Local energies for the spin-1/2 XXZ model on a graph of seven sites and ten bonds

The bonds ⟨ij⟩ are 1–2, 1–3, 2–3, 2–4, 2–5, 3–5, 3–6, 4–5, 4–7, 5–6. H = Σ J [Δ SᵢᶻSⱼᶻ − SᵢˣSⱼˣ − SᵢʸSⱼʸ], in the sector whose total Sᶻ is N below its maximum. Enclose the lowest eigenvalue E₀ for
  (a) N = 2; J = 4; Δ = 0
  (b) N = 2; J = 4; Δ = 1

Bounds are rounded outwards (lower ones down, upper ones up). Percentages come from the rounded numbers as printed.

(a) No off-diagonal element is positive, so by Perron–Frobenius some ground state is nonnegative and has every symmetry. Up to the site permutation (1 6)(2 5), the amplitudes (with their weights) are ψ₁ on ↓↓↑↑↑↑↑ (2), ψ₂ on ↓↑↓↑↑↑↑ (2), ψ₃ on ↓↑↑↓↑↑↑ (2), ψ₄ on ↓↑↑↑↓↑↑ (2), ψ₅ on ↓↑↑↑↑↓↑ (1), ψ₆ on ↓↑↑↑↑↑↓ (2), ψ₇ on ↑↓↓↑↑↑↑ (2), ψ₈ on ↑↓↑↓↑↑↑ (2), ψ₉ on ↑↓↑↑↓↑↑ (1), ψ₁₀ on ↑↓↑↑↑↑↓ (2), ψ₁₁ on ↑↑↓↓↑↑↑ (1), ψ₁₂ on ↑↑↓↑↑↑↓ (1), ψ₁₃ on ↑↑↑↓↑↑↓ (1). The weight w counts the configurations that share an amplitude. H is symmetric for the squared norm Σ wψ², and ⟨H⟩ = Σ wψ(Hψ)/Σ wψ². On the amplitudes, H acts as
  (Hψ)₁ = −2ψ₂ − 2ψ₃ − 2ψ₄ − 2ψ₇
  (Hψ)₂ = −2ψ₁ − 2ψ₄ − 2ψ₅ − 2ψ₇
  (Hψ)₃ = −2ψ₁ − 2ψ₄ − 2ψ₆ − 2ψ₈ − 2ψ₁₁
  (Hψ)₄ = −2ψ₁ − 2ψ₂ − 2ψ₃ − 2ψ₅ − 2ψ₇ − 2ψ₉
  (Hψ)₅ = −4ψ₂ − 4ψ₄
  (Hψ)₆ = −2ψ₃ − 2ψ₁₀ − 2ψ₁₂
  (Hψ)₇ = −2ψ₁ − 2ψ₂ − 2ψ₄ − 2ψ₇ − 2ψ₉ − 2ψ₁₁
  (Hψ)₈ = −2ψ₃ − 2ψ₈ − 2ψ₉ − 2ψ₁₀ − 2ψ₁₁
  (Hψ)₉ = −4ψ₄ − 4ψ₇ − 4ψ₈
  (Hψ)₁₀ = −2ψ₆ − 2ψ₈ − 2ψ₁₀ − 2ψ₁₂ − 2ψ₁₃
  (Hψ)₁₁ = −4ψ₃ − 4ψ₇ − 4ψ₈ − 2ψ₁₂
  (Hψ)₁₂ = −4ψ₆ − 4ψ₁₀ − 2ψ₁₁
  (Hψ)₁₃ = −4ψ₁₀
The row sums are −8, −8, −10, −12, −8, −6, −12, −10, −12, −10, −14, −10, −4, so E₀ ≥ −14 (Gershgorin).

For any positive ψ, the lowest level is a weighted average of the entry-by-entry ratios Hψ/ψ, as the overlap of ψ with that nonnegative ground state shows. So the least ratio is a lower bound (Barta), while ⟨H⟩ is an upper bound. ψ = (4, 4, 4, 5, 4, 2, 6, 5, 6, 3, 6, 3, 2) gives Hψ = (−38, −38, −44, −56, −36, −20, −62, −48, −64, −30, −66, −32, −12), with ratios of about −9.5, −9.5, −11, −11.2, −9, −10, −10.33, −9.6, −10.67, −10, −11, −10.67, −6. The least gives E₀ ≥ −56/5 = −11.2, and ⟨H⟩ = (−304 − 304 − 352 − 560 − 144 − 80 − 744 − 480 − 384 − 180 − 396 − 96 − 24)/(32 + 32 + 32 + 50 + 16 + 8 + 72 + 50 + 36 + 18 + 36 + 9 + 4) = −4048/395 ≤ −10.2481.

ψ = (10, 10, 11, 14, 10, 5, 16, 12, 16, 7, 17, 8, 3) gives Hψ = (−102, −100, −116, −146, −96, −52, −166, −126, −168, −70, −172, −82, −28), with ratios of about −10.2, −10, −10.55, −10.43, −9.6, −10.4, −10.375, −10.5, −10.5, −10, −10.12, −10.25, −9.33. The least gives E₀ ≥ −116/11 ≥ −10.5455, and ⟨H⟩ = (−2040 − 2000 − 2552 − 4088 − 960 − 520 − 5312 − 3024 − 2688 − 980 − 2924 − 656 − 84)/(200 + 200 + 242 + 392 + 100 + 50 + 512 + 288 + 256 + 98 + 289 + 64 + 9) = −773/75 ≤ −10.3066.

Hence −10.5455 ≤ E₀ ≤ −10.3066, a gap of 2.3% of the trial energy's depth below the best unsymmetrized configuration (at 0). Numerically (uncertified) E₀ ≈ −10.3130, so the lower bound has 97% of the slack.

(b) Now
  (Hψ)₁ = 2ψ₁ − 2ψ₂ − 2ψ₃ − 2ψ₄ − 2ψ₇
  (Hψ)₂ = −2ψ₁ + 2ψ₂ − 2ψ₄ − 2ψ₅ − 2ψ₇
  (Hψ)₃ = −2ψ₁ − 2ψ₄ − 2ψ₆ − 2ψ₈ − 2ψ₁₁
  (Hψ)₄ = −2ψ₁ − 2ψ₂ − 2ψ₃ − 2ψ₄ − 2ψ₅ − 2ψ₇ − 2ψ₉
  (Hψ)₅ = −4ψ₂ − 4ψ₄ + 2ψ₅
  (Hψ)₆ = −2ψ₃ + 4ψ₆ − 2ψ₁₀ − 2ψ₁₂
  (Hψ)₇ = −2ψ₁ − 2ψ₂ − 2ψ₄ − 4ψ₇ − 2ψ₉ − 2ψ₁₁
  (Hψ)₈ = −2ψ₃ − 2ψ₈ − 2ψ₉ − 2ψ₁₀ − 2ψ₁₁
  (Hψ)₉ = −4ψ₄ − 4ψ₇ − 4ψ₈ − 2ψ₉
  (Hψ)₁₀ = −2ψ₆ − 2ψ₈ − 2ψ₁₀ − 2ψ₁₂ − 2ψ₁₃
  (Hψ)₁₁ = −4ψ₃ − 4ψ₇ − 4ψ₈ − 4ψ₁₁ − 2ψ₁₂
  (Hψ)₁₂ = −4ψ₆ − 4ψ₁₀ − 2ψ₁₁
  (Hψ)₁₃ = −4ψ₁₀ + 6ψ₁₃
The row sums are −6, −6, −10, −14, −6, −2, −14, −10, −14, −10, −18, −10, 2, so E₀ ≥ −18.

ψ = (2, 2, 3, 4, 2, 1, 5, 3, 5, 2, 6, 2, 1) gives Hψ = (−24, −22, −32, −46, −20, −10, −58, −38, −58, −18, −72, −24, −2), with ratios of about −12, −11, −10.67, −11.5, −10, −10, −11.6, −12.67, −11.6, −9, −12, −12, −2. The least gives E₀ ≥ −38/3 ≥ −12.6667, and ⟨H⟩ = (−96 − 88 − 192 − 368 − 40 − 20 − 580 − 228 − 290 − 72 − 432 − 48 − 2)/(8 + 8 + 18 + 32 + 4 + 2 + 50 + 18 + 25 + 8 + 36 + 4 + 1) = −1228/107 ≤ −11.4766.

ψ = (6, 6, 8, 11, 5, 3, 14, 9, 14, 4, 18, 6, 1) gives Hψ = (−66, −60, −94, −128, −58, −24, −166, −106, −164, −46, −208, −64, −10), with ratios of about −11, −10, −11.75, −11.64, −11.6, −8, −11.86, −11.78, −11.71, −11.5, −11.56, −10.67, −10. The least gives E₀ ≥ −83/7 ≥ −11.8572, and ⟨H⟩ = (−792 − 720 − 1504 − 2816 − 290 − 144 − 4648 − 1908 − 2296 − 368 − 3744 − 384 − 10)/(72 + 72 + 128 + 242 + 25 + 18 + 392 + 162 + 196 + 32 + 324 + 36 + 1) = −4906/425 ≤ −11.5435.

Hence −11.8572 ≤ E₀ ≤ −11.5435, a gap of 4.2% of the trial energy's depth below the best unsymmetrized configuration (at −4). Numerically E₀ ≈ −11.5694, so the lower bound has 92% of the slack.